A particle in a convex octagon

The vertices are A(0, 0), B(1, 0), C(6, 1), D(8, 2), E(8, 5), F(6, 6), G(2, 5) and H(0, 1). Bound the lowest eigenvalue λ of the continuum −∇² with hard walls.

Bounds are rounded outwards (lower ones down, upper ones up), and mean energies are rounded up. Gaps and errors come from the printed bounds.

Each side has a linear function d that vanishes on it, and a point's distance from it is d/|∇d|.

side | function | length | value at (4, 3) | length/distance
AB | d₁ = y | 1 | 3 | 1/3
BC | d₂ = 5y + 1 − x | √26 | 12 | 13/6
CD | d₃ = 2y + 4 − x | √5 | 6 | 5/6
DE | d₄ = 8 − x | 3 | 4 | 3/4
EF | d₅ = 18 − x − 2y | √5 | 8 | 5/8
FG | d₆ = x + 18 − 4y | √17 | 10 | 17/10
GH | d₇ = 2x + 1 − y | 2√5 | 6 | 5/3
HA | d₈ = x | 1 | 4 | 1/4

The area is S = 33.5, the perimeter P = 23.166, and the last column adds up to Q = 8.3250. As 2d₂ + d₃ + 3d₆ = 60, the inradius is R ≤ 60/(2√26 + √5 + 3√17) ≤ 2.420. With j = 2.4048255… the first zero of J₀, the classical inequalities for convex regions give:

name | inequality | bound
Hersch | λ ≥ (π/2R)² | 0.4213
Makai | λ ≥ (πP/4S)² | 0.2949
Faber–Krahn | λ ≥ πj²/S | 0.5423
Pólya–Szegő | λ ≤ j²Q/2S | 0.7186
Pólya | λ ≤ (πP/2S)² | 1.180

Next, |∇ψ|² = (∂yψ)² + (∂xψ)². The longest chords in these directions are 5×(0, 1) (between F and C) and (15/2)×(1, 0) (between D and (1/2, 2)). On a chord t×v, the squared derivative along v costs at least π²/t², so λ ≥ π²(1/25 + 4/225) ≥ 0.5702.

Barta's bound is the infimum of −∇²φ/φ for a positive φ. With φ = d₁^0.2 d₂^0.8 d₃^0.2 d₄^0.8 d₅^0.4 d₆^0.7 d₇^0.4 d₈^0.6 that ratio is

0.16/d₁² + 4.16/d₂² + 0.8/d₃² + 0.16/d₄² + 1.2/d₅² + 3.57/d₆² + 1.2/d₇² + 0.24/d₈² − 1.6/(d₁d₂) − 0.16/(d₁d₃) + 0.32/(d₁d₅) + 1.12/(d₁d₆) + 0.16/(d₁d₇) − 3.52/(d₂d₃) − 1.28/(d₂d₄) + 5.76/(d₂d₅) + 23.52/(d₂d₆) + 4.48/(d₂d₇) + 0.96/(d₂d₈) − 0.32/(d₃d₄) + 0.48/(d₃d₅) + 2.52/(d₃d₆) + 0.64/(d₃d₇) + 0.24/(d₃d₈) − 0.64/(d₄d₅) + 1.12/(d₄d₆) + 1.28/(d₄d₇) + 0.96/(d₄d₈) − 3.92/(d₅d₆) + 0.48/(d₅d₈) − 3.36/(d₆d₇) − 0.84/(d₆d₈) − 0.96/(d₇d₈).

Exact Bernstein coefficients on 19 triangles show it to be at least 0.48. At (4.6, 3.2), where d = (3.2, 12.4, 5.8, 3.4, 7, 9.8, 7, 4.6), it is 0.4820. This bound is below Faber–Krahn's.

Crouzeix–Raviart elements prove λ₂ ≥ 1.22, so Temple's bound is mean − variance/(1.22 − mean). The trial states are d₁d₂d₃d₄d₅d₆d₇d₈ times a polynomial. The mean energy and variance below belong to the polynomial that is best for Temple, and Rayleigh's upper bound has its own.

degree | terms | mean | variance | Temple | Rayleigh | gap/Rayleigh | time
0 | 1 | 0.7410 | 0.3399 | 0.0313 | 0.7410 | 96% | 10 ms
1 | 3 | 0.7437 | 0.33877 | 0.0324 | 0.7246 | 96% | 10 ms
2 | 6 | 0.7066 | 0.2758 | 0.1693 | 0.6752 | 75% | 10 ms
4 | 15 | 0.7005 | 0.22255 | 0.2721 | 0.6544 | 58% | 20 ms
6 | 28 | 0.6897 | 0.1797 | 0.3508 | 0.6478 | 46% | 40 ms
8 | 45 | 0.68985 | 0.1367 | 0.4319 | 0.6457 | 33% | 60 ms

Lehmann–Goerisch with 1031 quintic finite-element functions gives 0.6441658 ≤ λ ≤ 0.6441673. Measured from the latter, Temple's error at degree 8 is about 140 times Rayleigh's. At B, with 168.7°, ψ grows as r^1.07, but these polynomials as r².